Necessary and sufficient conditions for the well r e^(−r) − r e^(−3r) to bind

In the continuum in three dimensions, H = −∇² − g v(r) (ħ = 1, mass ½), with v(r) = r e^(−r) − r e^(−3r). For angular momenta ℓ = 0, 1, 2, 4, 5, 6 and 12, bound the coupling at which the first bound state appears.

Bounds and their coefficients are rounded outwards (lower bounds down, sufficient couplings up). The table of lower bounds and the errors come from the printed numbers.

With t = ln r and λ = ℓ + ½, a sector binds exactly when some w(t), which stands for √r times the radial function, has ∫(w′² + λ²w²) dt < g∫q w² dt, where q = r²v. Hölder's inequality and the sharp Sobolev inequality on the line then require g^p I(p) ≥ C(2λ)^(2p−1), with I(p) = ∫q^p dt and C = p^p Γ(p)²/((p − 1)^(p−1) Γ(2p)) (Glaser–Martin–Grosse–Thirring). p = 1 is Bargmann's condition.

I(1) = ∫ [r²e^(−r) − r²e^(−3r)] dr = 2 − 2/27 = 52/27 ≈ 1.92593, so g ≥ 27λ/26
I(5/4) = ∫ r^(3/2) (r e^(−r) − r e^(−3r))^(5/4) dr ≈ 1.85056, so g ≥ 1.5758λ^(6/5)
I(3/2) = ∫ r²(r e^(−r) − r e^(−3r))^(3/2) dr ≈ 1.81599, so g ≥ 1.7156λ^(4/3)
I(2) = ∫ [r⁵e^(−2r) − 2r⁵e^(−4r) + r⁵e^(−6r)] dr = 15/8 − 15/256 + 5/1944 = 113155/62208 ≈ 1.81898, so g ≥ 1.7123λ^(3/2)
I(3) = ∫ [r⁸e^(−3r) − 3r⁸e^(−5r) + 3r⁸e^(−7r) − r⁸e^(−9r)] dr = 4480/2187 − 24192/390625 + 17280/5764801 − 4480/43046721 ≈ 1.98943, so g ≥ 1.5353λ^(5/3)
I(4) = ∫ [r¹¹e^(−4r) − 4r¹¹e^(−6r) + 6r¹¹e^(−8r) − 4r¹¹e^(−10r) + r¹¹e^(−12r)] dr ≈ 2.30921, so g ≥ 1.3919λ^(7/4)
I(6) = ∫ [r¹⁷e^(−6r) − 6r¹⁷e^(−8r) + 15r¹⁷e^(−10r) − 20r¹⁷e^(−12r) + 15r¹⁷e^(−14r) − 6r¹⁷e^(−16r) + r¹⁷e^(−18r)] dr ≈ 3.38885, so g ≥ 1.2173λ^(11/6)
p → ∞ is Hardy's bound. q peaks at r ≈ 3.01, where dq/dr = 3r²(r − 1)e^(−3r) − r²(r − 3)e^(−r) vanishes, and q ≤ 1.341 gives g ≥ 0.74571λ².

The resulting lower bounds on g are:
ℓ | p = 1 | 5/4 | 3/2 | 2 | 3 | 4 | 6 | ∞
0 | 0.519 | 0.6859 | 0.680 | 0.605 | 0.483 | 0.413 | 0.341 | 0.186
1 | 1.55 | 2.56 | 2.94 | 3.145 | 3.01 | 2.82 | 2.55 | 1.67
2 | 2.59 | 4.73 | 5.82 | 6.76 | 7.070 | 6.91 | 6.53 | 4.66
4 | 4.67 | 9.57 | 12.7 | 16.3 | 18.83 | 19.352 | 19.18 | 15.1
5 | 5.71 | 12.1 | 16.6 | 22.0 | 26.3 | 27.49 | 27.715 | 22.5
6 | 6.75 | 14.8 | 20.8 | 28.3 | 34.7 | 36.83 | 37.647 | 31.5
12 | 12.9 | 32.6 | 49.7 | 75.6 | 103 | 115 | 124.8 | 116

Martin's s-wave condition is g² ∫v dr ∫r²v dr ≥ 1. Here ∫v dr = 1 − 1/9 = 8/9 ≈ 0.888889 and ∫r²v dr = 6 − 2/27 = 160/27 ≈ 5.92593, so g ≥ 0.435.

Any trial w gives a sufficient coupling, the left side's integral over the right's. Calogero's has a kink at r = R, and the Sobolev optimizers are smooth.
ℓ = 0: √min(r/R, R/r) with R = 2.8 gives 1/1.2809, or 0.781. √sech(ln(r/2.7)) gives (3π/8)/1.68598, or 0.6988.
ℓ = 1: min(r/R, R/r)^(3/2) with R = 2.9 gives 3/0.72024, or 4.17. sech(3 ln(r/2.8)/2) gives 4/1.26579, or 3.1601.
ℓ = 2: min(r/R, R/r)^(5/2) with R = 2.9 gives 5/0.48556, or 10.30. sech²(5 ln(r/2.9)/4) gives 8/1.12771, or 7.0941.
ℓ = 4: min(r/R, R/r)^(9/2) with R = 3 gives 9/0.28768, or 31.3. sech³(3 ln(r/2.9)/2) gives (576/35)/0.846998, or 19.430.
ℓ = 5: min(r/R, R/r)^(11/2) with R = 3 gives 11/0.23799, or 46.3. sech⁵(11 ln(r/2.9)/10) gives (512/21)/0.875435, or 27.851.
ℓ = 6: min(r/R, R/r)^(13/2) with R = 3 gives 13/0.20271, or 64.2. sech⁵(13 ln(r/2.9)/10) gives (6656/231)/0.764629, or 37.684.
ℓ = 12: min(r/R, R/r)^(25/2) with R = 3 gives 25/0.10675, or 235. sech⁸(25 ln(r/3)/16) gives (163840/2431)/0.524607, or 128.47.

A validated node count gives the true thresholds, and relative errors are measured from the middle of its interval. The table has them for the better upper bound and for the best finite p above. Its last columns share out the latter's loss, unless that is negligible, between the two inequalities, in the true state (uncertified).
ℓ | between | upper bound's error | p | its error | Hölder's share | Sobolev's
0 | 0.69329 and 0.69330 | 0.79% | 5/4 | 1.1% | 65% | 35%
1 | 3.15596 and 3.15597 | 0.13% | 2 | 0.35% | 75% | 25%
2 | 7.08634 and 7.08635 | 0.11% | 3 | 0.23% | 73% | 27%
4 | 19.3982 and 19.3983 | 0.16% | 4 | 0.24% | 61% | 39%
5 | 27.7868 and 27.7869 | 0.23% | 6 | 0.26% | 56% | 44%
6 | 37.6655 and 37.6656 | 0.049% | 6 | 0.049% | 72% | 28%
12 | 128.247 and 128.248 | 0.17% | 6 | 2.7% | 52% | 48%